A quantum dot of 22 unit cubes in three layers

Layer 1:
· · A ·
B C D ·
E F G ·
· · · ·

Layer 2:
· · · ·
H I J K
L M N ·
· · · ·

Layer 3:
· · · ·
· O P Q
R S T ·
· U V ·

Layers are stacked along z, with x to the right and y up the page. Bound the lowest eigenvalue λ of the continuum −∇² in the union of A to V, with ψ = 0 on its surface. Which shared faces matter most to the lower bound?

Bounds are rounded outwards (lower ones down, upper ones up). Gaps and losses come from the printed bounds.

Enlarging the dot lowers λ, so the enclosing 4×4×3 box gives λ ≥ π²(1/16 + 1/16 + 1/9) ≥ 2.330. The ball of the same volume 22, with a radius just under 1.7383, lies lower too (Faber–Krahn), so λ ≥ π²/1.7383² ≥ 3.266. Along a wall-to-wall chord of length ℓ, the kinetic energy is at least π²/ℓ² per unit probability. Summed over the axis-parallel chords through a point, 1/ℓ² is 1/9 + 1/9 + 1/9 = 1/3 in D, G, O, P, S and T; 1/16 + 1/9 + 1/4 = 61/144 in I and J; 1/9 + 1/9 + 1/4 = 17/36 in C, E, F, L, M and N; 1/16 + 1/4 + 1/4 = 9/16 in H; 1/9 + 1/4 + 1/4 = 11/18 in B; 1/9 + 1/9 + 1 = 11/9 in R; and no less in A, K, Q, U and V. So λ ≥ π²/3 ≥ 3.289.

A plane section, which costs at least its own lowest level (certified separately), can replace two of the chords. Each cube then pays for its section and for the chord normal to it.

normal | sections and their lower bounds | a cheapest cube | λ ≥
x | ADGJNPTV 3.40; CFIMOSU 3.47; BEHLR 4.69; KQ 12.33 | J: 3.40 + π²/16 | 4.01
y | EFGLMNRST 2.19; BCDHIJKOPQ 2.31; UV 12.33; A 19.73 | G: 2.19 + π²/9 | 3.28
z | OPQRSTUV 3.20; ABCDEFG 3.47; HIJKLMN 3.49 | O: 3.20 + π²/9 | 4.29

The inscribed 3×2×2 box BCDEFGHIJLMN gives λ ≤ 11π²/18 ≤ 6.032. A better trial state mixes the normalized ground states of four boxes, each extended by zero: u₁ on BCDEFGHIJLMN (3×2×2, level 6.032), u₂ on CDFGIJMNOPST (2×2×3, level 6.032), u₃ on EFGLMNRST (3×1×3, level 12.07) and u₄ on IJKOPQ (3×1×2, level 13.44). Where they overlap, (∫uᵢuⱼ, ∫∇uᵢ·∇uⱼ) is (0.656, 3.06) for u₁u₂; (0.486, 2.27) for u₁u₃ and u₂u₃; (0.116, 0.0121) for u₁u₄; (0.394, 1.84) for u₂u₄. These are rounded to the safe side, and ψ = 10u₁ + 10u₂ + u₃ + u₄ has ∫ψ² ≥ 362.84 and ∫|∇ψ|² ≤ 1971.752, so λ ≤ 5.435.

Hersch's method gives each shared face its own number p, and adds p∫ψ² over that face to the energy on one side and −p∫ψ² on the other, which changes nothing in total. Each cube then separates into intervals with these Robin coefficients at their ends (∞ at walls), and λ is at least the lowest cube's level. The table gives each interval's two coefficients and its ground state, with rounded constants and coordinates measured within the cube, and adds up the exact levels, each rounded down.

cube | x ends: ground state | y | z | level ≥
A | (∞, ∞): sin(πx) | (−3.8, ∞): sinh(3.80(1−y)) | (∞, ∞): sin(πz) | 9.86 − 14.42 + 9.86 = 5.30
B | (∞, −0.6): sin(1.05x) | (0, ∞): cos(πy/2) | (∞, −0.6): sin(1.05z) | 1.10 + 2.46 + 1.10 = 4.66
C | (0.6, 0.2): cos(0.848x − 0.62) | (0.1, ∞): sin(1.63(1−y)) | (∞, −0.5): sin(1.17z) | 0.71 + 2.66 + 1.35 = 4.72
D | (−0.2, ∞): sin(1.43(1−x)) | (0.1, 3.8): sin(1.31(1−y) + 0.33) | (∞, −0.6): sin(1.05z) | 2.05 + 1.72 + 1.10 = 4.87
E | (∞, −0.7): sin(0.921x) | (∞, 0): sin(πy/2) | (∞, −0.5): sin(1.17z) | 0.84 + 2.46 + 1.35 = 4.65
F | (0.7, 0.5): cos(1.04x − 0.59) | (∞, −0.1): sin(1.50y) | (∞, −0.5): sin(1.17z) | 1.08 + 2.26 + 1.35 = 4.69
G | (−0.5, ∞): sin(1.17(1−x)) | (∞, −0.1): sin(1.50y) | (∞, −0.6): sin(1.05z) | 1.35 + 2.26 + 1.10 = 4.71
H | (∞, −1.1): sinh(0.553x) | (−0.4, ∞): sin(1.26(1−y)) | (0.6, ∞): sin(1.88(1−z)) | −0.31 + 1.59 + 3.53 = 4.81
I | (1.1, 0.3): cos(1.07x − 0.80) | (−0.1, ∞): sin(1.50(1−y)) | (0.5, 1): cos(1.14z − 0.41) | 1.14 + 2.26 + 1.29 = 4.69
J | (−0.3, 3): sin(0.958(1−x) + 0.31) | (0.2, ∞): sin(1.69(1−y)) | (0.6, 0.5): cos(1.00z − 0.54) | 0.91 + 2.85 + 1.00 = 4.76
K | (−3, ∞): sinh(2.98(1−x)) | (∞, ∞): sin(πy) | (∞, 0.8): sin(1.96z) | −8.91 + 9.86 + 3.83 = 4.78
L | (∞, −1): x | (∞, 0.4): sin(1.79y) | (0.5, 1.5): cos(1.25z − 0.38) | 3.20 + 1.57 = 4.77
M | (1, 0.3): cos(1.04x − 0.76) | (∞, 0.1): sin(1.63y) | (0.5, 0.5): cos(0.960z − 0.48) | 1.08 + 2.66 + 0.92 = 4.66
N | (−0.3, ∞): sin(1.35(1−x)) | (∞, −0.2): sin(1.43y) | (0.6, 0.3): cos(0.905z − 0.59) | 1.82 + 2.05 + 0.81 = 4.68
O | (∞, 0.4): sin(1.79x) | (−0.4, ∞): sin(1.26(1−y)) | (−1, ∞): (1−z) | 3.20 + 1.59 = 4.79
P | (−0.4, 2.4): sin(0.783(1−x) + 0.32) | (0.2, ∞): sin(1.69(1−y)) | (−0.5, ∞): sin(1.17(1−z)) | 0.61 + 2.85 + 1.35 = 4.81
Q | (−2.4, ∞): sinh(2.36(1−x)) | (∞, ∞): sin(πy) | (−0.8, ∞): sin(0.759(1−z)) | −5.56 + 9.86 + 0.57 = 4.87
R | (∞, −1.9): sinh(1.80x) | (∞, ∞): sin(πy) | (−1.5, ∞): sinh(1.29(1−z)) | −3.24 + 9.86 − 1.66 = 4.96
S | (1.9, 0.2): sin(1.18x + 0.56) | (2.9, 0.4): sin(1.40y + 0.45) | (−0.5, ∞): sin(1.17(1−z)) | 1.39 + 1.95 + 1.35 = 4.69
T | (−0.2, ∞): sin(1.43(1−x)) | (2.5, −0.2): sin(0.994y + 0.38) | (−0.3, ∞): sin(1.35(1−z)) | 2.05 + 0.98 + 1.82 = 4.85
U | (∞, 0.6): sin(1.88x) | (∞, −2.9): sinh(2.88y) | (∞, ∞): sin(πz) | 3.53 − 8.31 + 9.86 = 5.08
V | (−0.6, ∞): sin(1.05(1−x)) | (∞, −2.5): sinh(2.46y) | (∞, ∞): sin(πz) | 1.10 − 6.08 + 9.86 = 4.88

Hence λ ≥ 4.65, set by E, which beats the planes' 4.29. Subdividing tightens this. Each row below uses the optimal p on its grid for the lower bound, and Rayleigh–Ritz with piecewise triquadratic functions for the upper one. Graded parts grow as 1:3:5 from both ends.

parts per side | numbers p | functions | lower | upper | gap/upper | time
1 | 37 | 81 | 4.73 | 5.04 | 6.2% | 20 ms
2 equal | 412 | 987 | 4.82 | 4.98 | 3.2% | 90 ms
4 equal | 3760 | 9495 | 4.883 | 4.957 | 1.5% | 1.8 s
4 graded | 3760 | 9495 | 4.901 | 4.952 | 1.0% | 2.0 s
6 graded | 13212 | 33971 | 4.923 | 4.949 | 0.53% | 23 s

The undivided cubes give 4.738 with optimal p. Here one face at a time is held at p = 0, a plain Neumann cut, and the others are re-optimized.

face | size of its best p | λ ≥ | loss
J–K | 3.02 | 4.598 | 0.140
S–U | 2.96 | 4.616 | 0.122
H–I | 1.15 | 4.624 | 0.114
I–O | 1.03 | 4.635 | 0.103
L–M | 0.95 | 4.638 | 0.100
R–S | 1.97 | 4.660 | 0.078
A–D | 3.88 | 4.677 | 0.061
T–V | 2.53 | 4.692 | 0.046
M–S | 0.52 | 4.693 | 0.045
F–M | 0.52 | 4.696 | 0.042
C–I | 0.49 | 4.699 | 0.039
P–Q | 2.41 | 4.701 | 0.037
L–R | 1.48 | 4.703 | 0.035
D–J | 0.61 | 4.709 | 0.029

No other face costs more than the last row. The largest p, 3.88 at A–D, isn't the most needed: its two cubes hold 3.2% of the best trial state, and those of J–K hold 9.7%.